Squares of differential operators for a quartic dispersion

(a) On the line, with p = −i d/dx, let H = p⁴ + 4p² + x⁴ − x². Enclose E₀, the infimum of ⟨H⟩.
(b) As in (a), with H = p⁴ + 4p² + x⁴ − 3x².
(c) As in (a), with H = p⁴ + 4p² + x⁴ − 6x².

Bounds are rounded outwards (lower ones down, upper ones up). Gaps and percentages come from the rounded numbers as printed.

(a) H is real, so take ψ real. Products are reduced by parts: ∫fψψ′ = −½∫f′ψ², ∫fψ′ψ″ = −½∫f′ψ′² and ∫fψψ″ = ∫(½f″ψ² − fψ′²).

The squares
  ‖ψ″‖² = ⟨p⁴⟩
  ‖x²ψ − ψ‖² = ⟨x⁴ − 2x² + 1⟩
  4‖ψ′ + (1/2)xψ‖² = ⟨4p² + x² − 2⟩
add up to ⟨H − 1⟩, so E₀ ≥ 1.

Mixing xψ′ into the squares does better:
  ‖ψ″ + x²ψ + (7/5)xψ′ + (11/40)ψ‖² = ⟨p⁴ − (1/25)px²p − (39/20)p² + x⁴ − (73/20)x² + 541/320⟩
  (1/25)‖xψ′ + (3/8)ψ‖² = ⟨(1/25)px²p − 3/320⟩
  (119/20)‖ψ′ + (79/119)xψ‖² = ⟨(119/20)p² + (6241/2380)x² − 79/20⟩
  (33/1190)‖xψ‖² = ⟨(33/1190)x²⟩
These add up to ⟨H − 363/160⟩, so E₀ ≥ 363/160 > 2.268.

The state e^(−x²/3) has ⟨p⁴⟩ = 1/3, ⟨p²⟩ = 1/3, ⟨x⁴⟩ = 27/16 and ⟨x²⟩ = 3/4, so E₀ ≤ 1/3 + 4/3 + 27/16 − 3/4 = 125/48 < 2.605.

The state (1 + x²/4)e^(−x²/2) has ⟨p⁴⟩ = 105/332, ⟨p²⟩ = 55/166, ⟨x⁴⟩ = 537/332 and ⟨x²⟩ = 127/166, so E₀ ≤ 105/332 + 110/83 + 537/332 − 127/166 = 207/83 < 2.494.

So 2.268 ≤ E₀ ≤ 2.494, a gap of 8.4% of the height above the least value of H's Weyl symbol (2.70). Numerically (uncertified) E₀ ≈ 2.4522. On the same scale the lower bounds 1.000 and 2.268 miss it by 54% and 6.8%, and the upper bounds 2.605 and 2.494 by 5.7% and 1.5%.

(b) The squares
  ‖ψ″ + (1/4)ψ‖² = ⟨p⁴ − (1/2)p² + 1/16⟩
  ‖x²ψ − (7/4)ψ‖² = ⟨x⁴ − (7/2)x² + 49/16⟩
  (9/2)‖ψ′ + (1/3)xψ‖² = ⟨(9/2)p² + (1/2)x² − 3/2⟩
add up to ⟨H + 13/8⟩, so E₀ ≥ −13/8 = −1.625.

Mixing xψ′ into the squares does better:
  ‖ψ″ + x²ψ + (7/5)xψ′ − (1/25)ψ‖² = ⟨p⁴ − (1/25)px²p − (33/25)p² + x⁴ − (107/25)x² + 1286/625⟩
  (1/25)‖xψ′ − (1/10)ψ‖² = ⟨(1/25)px²p + 11/2500⟩
  (133/25)‖ψ′ + (65/133)xψ‖² = ⟨(133/25)p² + (169/133)x² − 13/5⟩
  (31/3325)‖xψ‖² = ⟨(31/3325)x²⟩
These add up to ⟨H − 269/500⟩, so E₀ ≥ 269/500 = 0.538.

The state e^(−x²/3) has ⟨p⁴⟩ = 1/3, ⟨p²⟩ = 1/3, ⟨x⁴⟩ = 27/16 and ⟨x²⟩ = 3/4, so E₀ ≤ 1/3 + 4/3 + 27/16 − 9/4 = 53/48 < 1.105.

The state (1 + x²/3)e^(−x²/2) has ⟨p⁴⟩ = 19/68, ⟨p²⟩ = 31/102, ⟨x⁴⟩ = 131/68 and ⟨x²⟩ = 29/34, so E₀ ≤ 19/68 + 62/51 + 131/68 − 87/34 = 44/51 < 0.863.

So 0.538 ≤ E₀ ≤ 0.863, a gap of 11% of the height above the least value of H's Weyl symbol (3.05). Numerically (uncertified) E₀ ≈ 0.8036. On the same scale the lower bounds −1.625 and 0.538 miss it by 80% and 8.7%, and the upper bounds 1.105 and 0.863 by 9.9% and 1.9%.

(c) The squares
  ‖ψ″ + (1/12)ψ‖² = ⟨p⁴ − (1/6)p² + 1/144⟩
  ‖x²ψ − (37/12)ψ‖² = ⟨x⁴ − (37/6)x² + 1369/144⟩
  (25/6)‖ψ′ + (9/50)xψ‖² = ⟨(25/6)p² + (27/200)x² − 3/4⟩
  (19/600)‖xψ‖² = ⟨(19/600)x²⟩
add up to ⟨H + 631/72⟩, so E₀ ≥ −631/72 > −8.77.

Mixing xψ′ into the squares does better:
  ‖ψ″ + x²ψ + (7/5)xψ′ − ψ‖² = ⟨p⁴ − (1/25)px²p + (3/5)p² + x⁴ − (31/5)x² + 22/5⟩
  (1/25)‖xψ′‖² = ⟨(1/25)px²p⟩
  (17/5)‖ψ′ + (4/17)xψ‖² = ⟨(17/5)p² + (16/85)x² − 4/5⟩
  (1/85)‖xψ‖² = ⟨(1/85)x²⟩
These add up to ⟨H + 18/5⟩, so E₀ ≥ −18/5 = −3.6.

The state e^(−x²/4) has ⟨p⁴⟩ = 3/16, ⟨p²⟩ = 1/4, ⟨x⁴⟩ = 3 and ⟨x²⟩ = 1, so E₀ ≤ 3/16 + 1 + 3 − 6 = −29/16 < −1.81.

The state (1 + x²/2)e^(−3x²/8) has ⟨p⁴⟩ = 15/64, ⟨p²⟩ = 5/24, ⟨x⁴⟩ = 148/27 and ⟨x²⟩ = 14/9, so E₀ ≤ 15/64 + 5/6 + 148/27 − 28/3 = −4811/1728 < −2.78.

So −3.60 ≤ E₀ ≤ −2.78, a gap of 14% of the height above the least value of H's Weyl symbol (6.02). Numerically (uncertified) E₀ ≈ −2.978. On the same scale the lower bounds −8.77 and −3.60 miss it by 96% and 10%, and the upper bounds −1.81 and −2.78 by 19% and 3.3%.